Exactly solvable pieces for the spin-3/2 Heisenberg model on the J₁–J₂ body-centred cubic lattice, J = (1, 3/4)

Spins 3/2 sit on the infinite J₁–J₂ body-centred cubic lattice. Its 3D cell has one site (A), and A(1,0,0) is A shifted by (1,0,0) cells. Each cell's seven bonds form two symmetry classes:
class 1, J₁ = 1: A–A(1,0,0), A–A(0,1,0), A–A(0,0,1), A–A(1,1,1) (first neighbours, making a connected net)
class 2, J₂ = 3/4: A–A(1,1,0), A–A(1,0,1), A–A(0,1,1) (second neighbours, making separate nets)
H = Σ J Sᵢ·Sⱼ counts each bond once, with ħ = 1. Bound the ground-state energy per site, e.

Decimal bounds are rounded outwards (lower ones down, upper ones up). Gaps and percentages come from the printed numbers.

Let cₖ be the mean of ⟨S·S⟩ over class k. The classes have 4 and 3 bonds per site, so e = 4c₁ + (9/4)c₂. An operator inequality on a small piece, averaged over its symmetry copies, constrains c₁ and c₂ in any state. Minimizing e under such constraints gives a lower bound. A piece's sites are numbered as listed, and a sum of spins shares its letter with its quantum number.

Single bonds allow −15/4 ≤ c₁, c₂ ≤ 9/4, so e ≥ −375/16, with the optimum c = (−15/4, −15/4).

Stars.
(a) On the eight-arm star {A, A(1,0,0), A(−1,0,0), A(0,1,0), A(0,−1,0), A(0,0,1), A(0,0,−1), A(1,1,1), A(−1,−1,−1)}, K = S₂+…+S₉ and T = S₁+K give S₁·K = (1/2)T(T+1) − (1/2)K(K+1) − 15/8, with minimum −39/2 at (K, T) = (12, 21/2) (next −18 at (11, 19/2), then −33/2 at (10, 17/2)). Its eight bonds of class 1 give 8c₁ ≥ −39/2, which the last optimum's −30 violates.
(b) On the 14-arm star {A, A(1,0,0), A(−1,0,0), A(0,1,0), A(0,−1,0), A(0,0,1), A(0,0,−1), A(1,1,0), A(−1,−1,0), A(1,0,1), A(−1,0,−1), A(0,1,1), A(0,−1,−1), A(1,1,1), A(−1,−1,−1)}, K = S₂+…+S₁₅ and T = S₁+K give S₁·K = (1/2)T(T+1) − (1/2)K(K+1) − 15/8, with minimum −33 at (K, T) = (21, 39/2) (next −63/2 at (20, 37/2), then −30 at (19, 35/2)). Its eight class-1 and six class-2 bonds give 8c₁ + 6c₂ ≥ −33, which the last optimum's −105/2 violates.
By (a) and (b), e = (1/8)(8c₁) + (3/8)(8c₁ + 6c₂) ≥ −39/16 − 99/8 = −237/16, now at c = (−39/16, −9/4).

Simplices.
(c) On the tetrahedron {A, A(1,0,0), A(0,0,−1), A(0,−1,−1)}, T = S₁+S₂+S₃+S₄ gives S₁·S₂ + S₁·S₃ + S₁·S₄ + S₂·S₃ + S₂·S₄ + S₃·S₄ = (1/2)T(T+1) − 15/2, with minimum −15/2 at T = 0 (next −13/2 at 1, then −9/2 at 2). Its bonds 1–2, 1–3, 2–4, 3–4 (class 1) and 1–4, 2–3 (class 2) give 4c₁ + 2c₂ ≥ −15/2, which the last optimum's −57/4 violates.
The new optimum also rests on a piece of an earlier kind.
(d) On the six-arm star {A, A(1,1,0), A(−1,−1,0), A(1,0,1), A(−1,0,−1), A(0,1,1), A(0,−1,−1)}, K = S₂+…+S₇ and T = S₁+K give S₁·K = (1/2)T(T+1) − (1/2)K(K+1) − 15/8, with minimum −15 at (K, T) = (9, 15/2) (next −27/2 at (8, 13/2), then −12 at (7, 11/2)). Its six bonds of class 2 give 6c₂ ≥ −15, which the last optimum's −27/2 satisfies.
By (d) and (c), e = (1/24)(6c₂) + (4c₁ + 2c₂) ≥ −5/8 − 15/2 = −65/8, now at c = (−5/8, −5/2).

Complete multipartite pieces.
(e) On the complete multipartite graph of 1 + 1 + 2 + 2 sites {A, A(1,1,0), A(1,0,0), A(0,1,0), A(0,0,−1), A(1,1,1)}, K = S₃+S₄, L = S₅+S₆ and T = S₁+S₂+K+L give S₁·S₂ + S₁·K + S₁·L + S₂·K + S₂·L + K·L = (1/2)T(T+1) − (1/2)L(L+1) − (1/2)K(K+1) − 15/4, with minimum −63/4 at (K, L, T) = (3, 3, 0) (next −59/4 at (3, 3, 1)). Its eight class-1 and five class-2 bonds give 8c₁ + 5c₂ ≥ −63/4, which the last optimum's −35/2 violates.
By (c) and (e), e = (1/2)(4c₁ + 2c₂) + (1/4)(8c₁ + 5c₂) ≥ −15/4 − 63/16 = −123/16, now at c = (−3/2, −3/4).

Pieces with weighted inner bonds.
(f) On the 6-site piece {A, A(1,1,0), A(1,0,0), A(0,1,0), A(0,0,−1), A(1,1,1)}, K = S₁+S₂, L = S₃+S₄, M = S₅+S₆, N = L+M and T = K+N give 4K·N + 3L·M + 5S₁·S₂ = 2T(T+1) − (1/2)N(N+1) − (3/2)M(M+1) − (3/2)L(L+1) + (1/2)K(K+1) − 75/4, with minimum −219/4 at (K, L, M, N, T) = (0, 3, 3, 0, 0), (1, 3, 3, 1, 0), (2, 3, 3, 2, 0), (3, 3, 3, 3, 0) and (3, 3, 3, 4, 1) (next −215/4 at (2, 3, 3, 3, 1)). Its eight class-1 and five class-2 bonds, counted with their weights, give 32c₁ + 17c₂ ≥ −219/4, which the last optimum's −243/4 violates.
By (d) and (f), e = (1/48)(6c₂) + (1/8)(32c₁ + 17c₂) ≥ −5/16 − 219/32 = −229/32, now at c = (−49/128, −5/2).

Trial states give upper bounds.
Point the spins in a plane, and turn them by 90°, 90° and 90° per cell along the three axes. Then c₁ = (9/4)cos 90° and c₂ = (9/4)cos 180°, so e ≤ −81/16 = −5.0625.
Put A up, reversing with each step along the first, second or third axis. Then 4 of 4 and 0 of 3 bonds are antiparallel, so c = (−9/4, 9/4) and e ≤ −63/16 = −3.9375.
On each antiparallel bond, with i up and j down, now apply exp(−2iθ SˣᵢSʸⱼ), and write s = sin θ, u = cos θ. These gates commute, and a partner of spin S shortens a site's mean spin by u^(2S). Summing 2S over a site's partners gives m = 24. With g = uᵐ⁻¹, a gated bond's ⟨S·S⟩ is multiplied by gᵢgⱼ + s(gᵢ + gⱼ), and any other's by u^(2S) for each partner that its ends don't share:
  c₁ = −(9/4)u⁴⁶ − (9/2)su²³
  c₂ = (9/4)u²⁴
At s = 0.06, c ≈ (−2.32993, 2.15470) and e ≤ −4.4716.

Each row keeps the pieces above it, except in the last column. Gaps run from the exact fractions above to the −81/16 of the coplanar state, relative to its magnitude.
pieces added | inequalities kept for these pieces (the strongest for each left side) | e ≥ | gap | e ≥ from these and single bonds
single bonds | 4 | −23.4375 | 363% | −23.4375
stars | 6 | −14.8125 | 193% | −14.8125
simplices | 1 | −8.1250 | 60% | −8.4375
complete multipartite pieces | 9 | −7.6875 | 52% | −7.6875
pieces with weighted inner bonds | 138 | −7.1563 | 41% | −7.1875
The last column also rests on:
  6c₁ + 3c₂ ≥ −45/4, from equal weights on the triangular bipyramid {A, A(1,0,0), A(0,−1,−1), A(0,−1,0), A(0,0,−1)}
  28c₁ + 16c₂ ≥ −51, from weights 4 (3–4, 3–5, 3–6, 4–5, 4–6) and 3 (1–3, 1–4, 1–5, 1–6, 2–3, 2–4, 2–5, 2–6) on the 6-site piece {A, A(1,−1,0), A(1,0,0), A(0,−1,0), A(1,0,1), A(0,−1,−1)}
  for simplices, e = (1/4)c₂ + (4c₁ + 2c₂) ≥ −15/16 − 15/2 = −135/16
  for complete multipartite pieces, e = (1/3)(6c₁ + 3c₂) + (1/4)(8c₁ + 5c₂) ≥ −15/4 − 63/16 = −123/16
  for pieces with weighted inner bonds, e = (1/9)(28c₁ + 16c₂) + (1/36)(32c₁ + 17c₂) ≥ −17/3 − 73/48 = −115/16
Of the inequalities kept in all rows together, 146 aren't printed above, as no bound in the table needs them.

So −7.1563 ≤ e ≤ −5.0625. The coplanar state, with c = (0, −9/4), leaves slack 3/2 in (d) and 33/2 in (f). Multiplied by 1/48 and 1/8, that is 1% and 99% of the gap of 67/32. With e ≤ −81/16, single bonds and the lettered inequalities force −2.438 ≤ c₁ ≤ 0.141; −2.500 ≤ c₂ ≤ 2.084.

Varying J₂ alone also uses:
  32c₁ + 15c₂ ≥ −201/4, from weights 7 (1–2), 4 (1–3, 1–4, 1–5, 1–6, 2–3, 2–4, 2–5, 2–6) and 2 (3–5, 3–6, 4–5, 4–6) on the 6-site piece {A, A(1,1,0), A(1,0,0), A(0,1,0), A(0,0,−1), A(1,1,1)}
  80c₁ + 39c₂ ≥ −513/4, from weights 15 (1–2), 10 (1–3, 1–4, 1–5, 1–6, 2–3, 2–4, 2–5, 2–6) and 6 (3–5, 3–6, 4–5, 4–6) on the 6-site piece {A, A(1,1,0), A(1,0,0), A(0,1,0), A(0,0,−1), A(1,1,1)}
  16c₁ + 4c₂ ≥ −30, from weights 2 (1–2, 1–3, 1–4, 1–5, 1–6, 1–7, 1–8, 1–9) and 1 (2–3, 4–5, 6–7, 8–9) on the four-triangle windmill {A, A(1,0,0), A(1,1,1), A(−1,0,0), A(−1,−1,−1), A(0,1,0), A(0,0,−1), A(0,−1,0), A(0,0,1)}
The bound is then a broken line:
J₂ | optimal c | e ≥
0 to 1/3 | (−39/16, 9/4) | −39/4 + (27/4)J₂
1/3 to 5/8 | (−249/112, 39/28) | −249/28 + (117/28)J₂
5/8 to 13/20 | (−3/4, −7/4) | −3 − (21/4)J₂
13/20 to 17/24 | (−45/112, −69/28) | −45/28 − (207/28)J₂
17/24 to 2 | (−49/128, −5/2) | −49/32 − (15/2)J₂